Ground state of 11 particles with the Coulomb repulsion 1/r on a cone

11 identical classical particles lie on the cone z = 2ρ, ρ ≤ 1 (ρ is the distance from the z axis). Each of the 55 pairs adds v = 1/r, with r the straight-line distance. Enclose the lowest energy E₀ over all configurations.

Bounds, including the cost of any other n, are rounded outwards (lower ones down, upper ones up). Gaps come from the printed bounds.

The tangent in r² at r = 1.85 gives v ≥ 0.81081 − 0.078969r² (rounded outwards). All points lie in a ball of squared radius 1.5625, so Σ_pairs r² ≤ 189.0625, and E₀ ≥ 29.66. A regular 11-gon at ρ = 1 has the distances 0.563, 1.081, 1.511, 1.819, 1.98. Unrounded, they give v = 1.775, 0.9248, 0.6616, 0.5497, 0.5051, so E₀ ≤ 48.58.

The best of 600 numerical descents (point group C2v), with its particles grouped by place on the meridian, and with distances and energies from the unrounded positions:
particles | ρ | z | azimuths φ (°) | nearest r | Σv within
1 | 0 | 0 | – | 0.87 | 0
2 | 0.389 | 0.778 | 23 203 | 0.778 | 1.2858
8 | 1 | 2 | 0 45 90 135 180 225 270 315 | 0.76 to 0.77 | 22.4393
Pairs between rows add 2.3001 (1 with 2), 3.5777 (1 with 3), 10.0045 (2 with 3). The total, verified and rounded up, gives E₀ ≤ 39.6074.

Let K(x, x′) = Σ_m K_m(s, s′) cos m(φ − φ′), s being the place on the meridian. If each K_m is a positive semidefinite form in a few functions of s, then Σ_ij K, with i = j included, is a sum of squares. Subtracting it and sharing the one-body terms among the pairs gives E₀ ≥ 55 min [v − 2K(x, x′) + W(x) + W(x′)] with W = −K(x, x)/10. With functions adapted to the trial configuration above, a semidefinite program picks K at sampled positions, and the minimum is then bounded rigorously on small cells that cover all positions. Its dual, the relaxed optimum, is a pair distribution that no configuration need have. The table gives its (uncertified) particle count and mean z in zones cut midway between the rows above. Gaps are relative to 11a|v′(a)| = 14.4, with a = 0.765 the median nearest distance.
functions for m = 0, 1, … | relaxed optimum | lower bound | gap | seconds
4 1 1 | 1.48 at ≈0, 1.41 at 0.85, 8.11 at 2 | 36.32 | 23% | 7.0
5 3 1 1 | 1.16 at ≈0, 1.88 at 0.85, 7.96 at 2 | 38.47 | 7.9% | 6.2
7 4 3 2 1 1 | 1.01 at ≈0, 2.07 at 0.8, 7.92 at 2 | 39.5199 | 0.61% | 6.6
9 6 5 4 3 2 2 1 1 | 1 at ≈0, 2.13 at 0.8, 7.87 at 2 | 39.5940 | 0.093% | 7.5
12 9 8 7 6 5 4 3 2 2 1 1 | 1 at ≈0, 2.12 at 0.8, 7.88 at 2 | 39.5957 | 0.081% | 11

A harmonic costs nothing on a thin ring where its own sum vanishes. On the trial's largest row, the unrounded angles give Σ_ij cos m(φ − φ′) = 0, 0.001, 0, 1×10⁻⁵, 0, 0.01, 0, 63.97, 0, 0.03, 0 for m = 1 to 11. Of the best kernel's gap of 0.0117 (with shares from unrounded values), 69% is the trial's Σ_ij K, led by m = 0 (56%) and m = 6 (12%). Passing from sampled positions to whole cells loses 21%, and the rest is pairs above the minimum.

The number n of particles with z < 1.375 is 3 in the trial and 3.12 in the best kernel's relaxed optimum. Once n is fixed, pairs with two, one or no particles there can have separate minima. For n = 3 a new kernel gives 3 × 0.6150927 + 24 × 0.7162345 + 28 × 0.7346868 ≥ 39.6061. One more kernel is made for n = 0 to 2 together and one for n = 4 to 11 together (30 s in all), and each n takes the best bound from any kernel, the earlier ones included:
n | E, at least
0 | 41.2854
1 | 41.0407
2 | 40.1930
3 | 39.6061
4 | 39.8765
5 | 40.4612
6 to 11 | 41.0480
Every ground state thus has n = 3, and any other n costs at least 0.26 more. In all, 39.6061 ≤ E₀ ≤ 39.6074, a gap of 0.0090% against the tangent's 69%.